Dicke model of 4 qubits with a diamagnetic term and a direct dipole coupling

N = 4 qubits with Pauli matrices X, Y, Z couple to an untruncated mode through q = a + a† and y = ΣXᵢ/√N. In units of a's quantum,
H = a†a + 2ΣZᵢ + 0.1q² + 0.3qy + 0.5y².
Enclose the ground energy E over all spin sectors, and ⟨q²⟩.

Bounds and percentage ranges are rounded outwards (lower ends down, upper ends up), and product states' energies are rounded up. Gaps and percentage errors come from the printed numbers.

With |A|² = A†A, a†a = |a − a†|²/4 + q²/4 − 1/2, so the commuting coordinates x = (q, y) have the potential xᵀKx/4, with K = [1.4, 0.6; 0.6, 2]. The qubits' splitting is Δ = 4. If their total spin were an oscillator (Holstein–Primakoff), the squared frequencies would be the eigenvalues of diag(1, 4)(K + diag(0, 4)), so z² − 25.4z + 32.16 = 0 and z ≈ 1.34, 24.1. The unrounded roots estimate E as (Σ√z − 5)/2 − 8 ≈ −7.46924. A product state with ⟨X⟩ = 0, and each mode in its best Gaussian state, gives E ≤ −7.40839. Ritz's method on 405 permutation-symmetric states about it gives E ≤ −7.46097, a gain of C ≈ 0.0526.

From below, subtract |A|²/4 for one operator A on each mode and each qubit, as if the ground state were a Gaussian in x.
For a: A = (a − a†) + 1.165q + 0.103y. Its commutator leaves (1.165 − 1)/2 = 0.0825.
For a qubit: A = −icY + 1.889(X − y/√4) + (0.204q + 2.357y)/√4. Its own X has the weight 1.889 + (2.357 − 1.889)/4 = 2.006, so c = 4/2.006 ≈ 1.994018 makes the commutator supply 2Z. In the sum over the group, Σ(X − y/√N)² = N − y² and its cross terms cancel, so the group costs 4(c² + 1.889²)/4 ≤ 7.54443.
Let W's rows be the linear forms in x that end each A. What is left of K is
K + diag(0, 1.889²) − WᵀW = [0.001159, −0.000823; −0.000823, 0.002263].
That is positive semidefinite, with the nonzero pivots 0.0012, 0.0017, so E ≥ 0.0825 − 7.54443 = −7.46193.

With more digits, and with parts of W left out:
restriction | lower bound | gap/C | time
no x in the mode's A (adiabatic) | −8.042 | 11 | 10 ms
W diagonal | −7.723 | 5.0 | 10 ms
no q in the qubits' A | −7.505 | 0.84 | 9 ms
no y in the mode's A | −7.4640 | 0.058 | 9 ms
no restriction | −7.46117 | 0.0038 | 10 ms
The oscillator estimate is too low by 15% to 16% of C.

Re-optimized squares give H + 0.01q² ≥ −7.45259 and H − 0.01q² ≥ −7.46988. Subtracting E ≤ −7.46097 and dividing shows 0.838 ≤ ⟨q²⟩ ≤ 0.891 in the ground state, where a's vacuum has 1.

With one thing changed, and C taken afresh in each row:
change | product state's energy (⟨X⟩ = 0) | oscillator estimate | E | gap/C
mode–qubit couplings × 0.25 | −7.40839 | −7.45954 | [−7.45079, −7.45065] | 0.0033
× 0.5 | −7.40839 | −7.46146 | [−7.45285, −7.45269] | 0.0036
× 0.75 | −7.40839 | −7.46469 | [−7.45629, −7.45612] | 0.0036
× 1.5 | −7.40839 | −7.48255 | [−7.47543, −7.47513] | 0.0045
× 2 | −7.40839 | −7.50197 | [−7.49627, −7.49578] | 0.0056
each N × 4 | −31.408392 | −31.469243 | [−31.467347, −31.467282] | 0.0011
each N × 20 | −159.408392 | −159.469243 | [−159.468874, −159.468855] | 3.1e-4